Power iteration with two-sided bounds for the Bose–Hubbard model on a graph of five sites and seven bonds

The bonds ⟨ij⟩ are 1–2, 1–3, 2–3, 2–4, 2–5, 3–4, 3–5. N bosons have H = −Σ t(bᵢ†bⱼ + bⱼ†bᵢ) + Σ U nᵢ(nᵢ − 1)/2. Enclose the lowest eigenvalue E₀ for
  (a) N = 3; t = 3; U = −2
  (b) N = 3; t = 2; U = 1
  (c) N = 3; t = 1; U = 2

Bounds are rounded outwards (lower ones down, upper ones up). Percentages come from the rounded numbers as printed.

(a) Use the symmetric wavefunction ψ of the N positions, labelled by the sites' occupations. A hop from a site with n bosons then carries a factor n. No off-diagonal element is positive, so by Perron–Frobenius some ground state is nonnegative and has every symmetry. Up to the site permutations (1 4 5), (1 4) and (2 3), the amplitudes (with their weights) are ψ₁ on 30000 (3), ψ₂ on 21000 (18), ψ₃ on 20010 (18), ψ₄ on 12000 (18), ψ₅ on 11100 (18), ψ₆ on 11010 (36), ψ₇ on 10011 (6), ψ₈ on 03000 (2), ψ₉ on 02100 (6). The weight w counts the configurations that share an amplitude, times N!/Π nᵢ!. H is symmetric for the squared norm Σ wψ², and ⟨H⟩ = Σ wψ(Hψ)/Σ wψ². On the amplitudes, H acts as
  (Hψ)₁ = −6ψ₁ − 18ψ₂
  (Hψ)₂ = −3ψ₁ − 5ψ₂ − 6ψ₃ − 6ψ₄ − 6ψ₅
  (Hψ)₃ = −6ψ₂ − 2ψ₃ − 12ψ₆
  (Hψ)₄ = −6ψ₂ − 2ψ₄ − 6ψ₅ − 12ψ₆ − 3ψ₈ − 3ψ₉
  (Hψ)₅ = −6ψ₂ − 6ψ₄ − 12ψ₆ − 6ψ₉
  (Hψ)₆ = −6ψ₃ − 6ψ₄ − 6ψ₅ − 3ψ₆ − 3ψ₇
  (Hψ)₇ = −18ψ₆
  (Hψ)₈ = −27ψ₄ − 6ψ₈ − 9ψ₉
  (Hψ)₉ = −9ψ₄ − 18ψ₅ − 3ψ₈ − 8ψ₉

For any positive ψ, E₀ lies between the least and the greatest ratio Hψ/ψ (Collatz–Wielandt), taken entry by entry. A well-chosen constant minus H amplifies the ground state, at least for the first few steps. Apply −7 − H repeatedly, removing common factors. Each row gives valid bounds, rounded outwards, with the first entry that sets each, and the best are kept:
ψ | Hψ | least ratio | greatest ratio
(1, 1, 1, 1, 1, 1, 1, 1, 1) | (−24, −26, −20, −32, −30, −24, −18, −42, −38) | −42.0000 (ψ₈) | −18.0000 (ψ₇)
(17, 19, 13, 25, 23, 17, 11, 35, 31) | (−444, −512, −344, −704, −654, −450, −306, −1164, −992) | −33.2572 (ψ₈) | −26.1176 (ψ₁)
(325, 379, 253, 529, 493, 331, 229, 919, 775) | (−8772, −10520, −6752, −15344, −14070, −9330, −5958, −26772, −22592) | −29.1510 (ψ₉) | −26.0174 (ψ₇)
The last ψ has ⟨H⟩ = −655653804/23018309 ≤ −28.4840.

Hence −29.1510 ≤ E₀ ≤ −28.4840, a gap of 3.0% of the trial energy's depth below the best unsymmetrized configuration (at −6). Numerically (uncertified) E₀ ≈ −28.5166, so the lower bound has 95% of the slack.

(b) Now
  (Hψ)₁ = 3ψ₁ − 12ψ₂
  (Hψ)₂ = −2ψ₁ − ψ₂ − 4ψ₃ − 4ψ₄ − 4ψ₅
  (Hψ)₃ = −4ψ₂ + ψ₃ − 8ψ₆
  (Hψ)₄ = −4ψ₂ + ψ₄ − 4ψ₅ − 8ψ₆ − 2ψ₈ − 2ψ₉
  (Hψ)₅ = −4ψ₂ − 4ψ₄ − 8ψ₆ − 4ψ₉
  (Hψ)₆ = −4ψ₃ − 4ψ₄ − 4ψ₅ − 2ψ₆ − 2ψ₇
  (Hψ)₇ = −12ψ₆
  (Hψ)₈ = −18ψ₄ + 3ψ₈ − 6ψ₉
  (Hψ)₉ = −6ψ₄ − 12ψ₅ − 2ψ₈ − 3ψ₉

Apply −H repeatedly:
ψ | Hψ | least ratio | greatest ratio
(1, 1, 1, 1, 1, 1, 1, 1, 1) | (−9, −15, −11, −19, −20, −16, −12, −21, −23) | −23.0000 (ψ₉) | −9.0000 (ψ₁)
(9, 15, 11, 19, 20, 16, 12, 21, 23) | (−153, −233, −177, −337, −356, −256, −192, −417, −465) | −20.2174 (ψ₉) | −15.5333 (ψ₂)
(153, 233, 177, 337, 356, 256, 192, 417, 465) | (−2337, −4019, −2803, −5831, −6188, −4376, −3072, −7605, −8523) | −18.3291 (ψ₉) | −15.2745 (ψ₁)
The last ψ has ⟨H⟩ = −175872177/10162449 ≤ −17.3060.

Hence −18.3291 ≤ E₀ ≤ −17.3060, a gap of 5.9% of the trial energy's depth below the best unsymmetrized configuration (at 0). Numerically E₀ ≈ −17.3374, so the lower bound has 97% of the slack.

(c) Now
  (Hψ)₁ = 6ψ₁ − 6ψ₂
  (Hψ)₂ = −ψ₁ + ψ₂ − 2ψ₃ − 2ψ₄ − 2ψ₅
  (Hψ)₃ = −2ψ₂ + 2ψ₃ − 4ψ₆
  (Hψ)₄ = −2ψ₂ + 2ψ₄ − 2ψ₅ − 4ψ₆ − ψ₈ − ψ₉
  (Hψ)₅ = −2ψ₂ − 2ψ₄ − 4ψ₆ − 2ψ₉
  (Hψ)₆ = −2ψ₃ − 2ψ₄ − 2ψ₅ − ψ₆ − ψ₇
  (Hψ)₇ = −6ψ₆
  (Hψ)₈ = −9ψ₄ + 6ψ₈ − 3ψ₉
  (Hψ)₉ = −3ψ₄ − 6ψ₅ − ψ₈

Apply 4 − H repeatedly:
ψ | Hψ | least ratio | greatest ratio
(1, 1, 1, 1, 1, 1, 1, 1, 1) | (0, −6, −4, −8, −10, −8, −6, −6, −10) | −10.0000 (ψ₅) | 0.0000 (ψ₁)
(2, 5, 4, 6, 7, 6, 5, 5, 7) | (−18, −31, −26, −48, −60, −45, −36, −45, −65) | −9.2858 (ψ₉) | −6.2000 (ψ₂)
(26, 51, 42, 72, 88, 69, 56, 65, 93) | (−150, −379, −294, −568, −708, −529, −414, −537, −809) | −8.6990 (ψ₉) | −5.7692 (ψ₁)
The last ψ has ⟨H⟩ = (−11700 − 347922 − 222264 − 736128 − 1121472 − 1314036 − 139104 − 69810 − 451422)/(2028 + 46818 + 31752 + 93312 + 139392 + 171396 + 18816 + 8450 + 51894) ≤ −7.8279.

Hence −8.6990 ≤ E₀ ≤ −7.8279, a gap of 11% of the trial energy's depth below the best unsymmetrized configuration (at 0). Numerically E₀ ≈ −7.8561, so the lower bound has 97% of the slack.